Traces of powers of H for an Ising model with transverse fields on some sites on an open chain of four sites

Each site has a spin ½ with Pauli matrices X, Y, Z, and a string is a product of these. From symmetries and four moments of the spectrum, bound the lowest eigenvalue E₀ of
  (a) H = −2Z₁Z₂ − Z₂Z₃ − 2Z₃Z₄ − 4X₁ − 2X₂ − X₄
  (b) H = −Z₁Z₂ − Z₂Z₃ − Z₃Z₄ − 4X₁ − X₂ − 4X₃

Bounds are rounded outwards (lower ones down, upper ones up). Percentages come from the rounded numbers as printed.

(a) Let τ be the trace divided by 16, which picks out the constant term. Then τ(H) = 0 and τ(H²) = 4 + 1 + 4 + 16 + 4 + 1 = 30. The commuting pairs give
  2(−2Z₁Z₂)(−Z₂Z₃) = 4Z₁Z₃
  2(−2Z₁Z₂)(−2Z₃Z₄) = 8Z₁Z₂Z₃Z₄
  2(−2Z₁Z₂)(−X₄) = 4Z₁Z₂X₄
  2(−Z₂Z₃)(−2Z₃Z₄) = 4Z₂Z₄
  2(−Z₂Z₃)(−4X₁) = 8X₁Z₂Z₃
  2(−Z₂Z₃)(−X₄) = 2Z₂Z₃X₄
  2(−2Z₃Z₄)(−4X₁) = 16X₁Z₃Z₄
  2(−2Z₃Z₄)(−2X₂) = 8X₂Z₃Z₄
  2(−4X₁)(−2X₂) = 16X₁X₂
  2(−4X₁)(−X₄) = 8X₁X₄
  2(−2X₂)(−X₄) = 4X₂X₄
so H² = 30 + 4Z₁Z₃ + 8Z₁Z₂Z₃Z₄ + 4Z₁Z₂X₄ + 4Z₂Z₄ + 8X₁Z₂Z₃ + 2Z₂Z₃X₄ + 16X₁Z₃Z₄ + 8X₂Z₃Z₄ + 16X₁X₂ + 8X₁X₄ + 4X₂X₄. Pairing equal strings, τ(H³) = 0 and τ(H⁴) = 30² + 4² + 8² + 4² + 4² + 8² + 2² + 16² + 8² + 16² + 8² + 4² = 1736.

By Samuelson's inequality, a value taken by a fraction w of a list is within √(variance·(1/w − 1)) of its mean. With w = 1/16, E₀ ≥ −√(30·15) = −15√2 ≥ −21.2133. But Z₃ and X₁X₂X₃X₄ commute with H and anticommute with each other, so every level is at least double. Then w = 1/8 and E₀ ≥ −√210 ≥ −14.4914.

The string Z₁Y₂Y₄ anticommutes with every term, so −E₀ is a level of equal multiplicity, and E₀² fills at least 1/4 of the spectrum of H². For H², the variance is τ(H⁴) − τ(H²)². Here the mean is 30 and the variance is 1736 − 900 = 836. So E₀² ≤ 30 + √(836·3) = 30 + 2√627, and E₀ ≥ −8.9488.

The best mixed state proportional to (H − b)² has as its energy the lower root of τ(H²)x² − τ(H³)x − τ(H²)². From 30x² − 900 = 0, E₀ ≤ −√30 ≤ −5.4772. To do better, take these blocks side by side (unnormalized, with Z = 1 on ↑):
  7|↑↑⟩ + 3|↑↓⟩ + 5|↓↑⟩ + 4|↓↓⟩ on sites 1 and 2, with ⟨X₁⟩ = 94/99, ⟨X₂⟩ = 82/99, ⟨Z₂⟩ = 49/99, ⟨Z₁Z₂⟩ = 31/99
  4|↑↑⟩ + |↑↓⟩ on sites 3 and 4, with ⟨Z₃⟩ = 1, ⟨X₄⟩ = 8/17, ⟨Z₃Z₄⟩ = 15/17
A term's mean is the product of its parts' means in the blocks. This gives ⟨H⟩ = −2·(31/99) − 49/99 − 2·(15/17) − 4·(94/99) − 2·(82/99) − 8/17 = −4943/561 ≤ −8.8110.

Hence −8.9488 ≤ E₀ ≤ −8.8110, a gap of 1.6% of the trial energy's depth below the spectrum's mean (at 0). Numerically (uncertified) E₀ ≈ −8.8186, so the lower bound has 94% of the slack.

(b) Here τ(H²) = 1 + 1 + 1 + 16 + 1 + 16 = 36. The commuting pairs give
  2(−Z₁Z₂)(−Z₂Z₃) = 2Z₁Z₃
  2(−Z₁Z₂)(−Z₃Z₄) = 2Z₁Z₂Z₃Z₄
  2(−Z₁Z₂)(−4X₃) = 8Z₁Z₂X₃
  2(−Z₂Z₃)(−Z₃Z₄) = 2Z₂Z₄
  2(−Z₂Z₃)(−4X₁) = 8X₁Z₂Z₃
  2(−Z₃Z₄)(−4X₁) = 8X₁Z₃Z₄
  2(−Z₃Z₄)(−X₂) = 2X₂Z₃Z₄
  2(−4X₁)(−X₂) = 8X₁X₂
  2(−4X₁)(−4X₃) = 32X₁X₃
  2(−X₂)(−4X₃) = 8X₂X₃
so H² = 36 + 2Z₁Z₃ + 2Z₁Z₂Z₃Z₄ + 8Z₁Z₂X₃ + 2Z₂Z₄ + 8X₁Z₂Z₃ + 8X₁Z₃Z₄ + 2X₂Z₃Z₄ + 8X₁X₂ + 32X₁X₃ + 8X₂X₃. Pairing equal strings, τ(H³) = 0 and τ(H⁴) = 36² + 2² + 2² + 8² + 2² + 8² + 8² + 2² + 8² + 32² + 8² = 2656.

With w = 1/16, E₀ ≥ −√(36·15) = −6√15 ≥ −23.2380. But Z₄ and X₁X₂X₃X₄ commute with H and anticommute with each other, so every level is at least double. Then w = 1/8 and E₀ ≥ −6√7 ≥ −15.8746.

The string Y₁Z₂Y₃ anticommutes with every term, so E₀² fills at least 1/4 of the spectrum of H². Here the mean is 36 and the variance is 2656 − 1296 = 1360. So E₀² ≤ 36 + √(1360·3) = 36 + 4√255, and E₀ ≥ −9.9938.

From 36x² − 1296 = 0, E₀ ≤ −6. To do better, take these blocks side by side:
  4|↑↑↑⟩ + 4|↑↑↓⟩ + 3|↑↓↑⟩ + 5|↑↓↓⟩ + 3|↓↑↑⟩ + 3|↓↑↓⟩ + 4|↓↓↑⟩ + 6|↓↓↓⟩ on sites 1, 2 and 3, with ⟨X₁⟩ = 33/34, ⟨X₂⟩ = 31/34, ⟨X₃⟩ = 16/17, ⟨Z₃⟩ = −9/34, ⟨Z₁Z₂⟩ = 4/17, ⟨Z₂Z₃⟩ = 9/34
  |↓⟩ on site 4, with ⟨Z₄⟩ = −1
This gives ⟨H⟩ = −4/17 − 9/34 − (−9/34)·(−1) − 4·(33/34) − 31/34 − 4·(16/17) = −317/34 ≤ −9.3235.

Hence −9.9938 ≤ E₀ ≤ −9.3235, a gap of 7.2% of the trial energy's depth below the spectrum's mean (at 0). Numerically E₀ ≈ −9.3429, so the lower bound has 97% of the slack.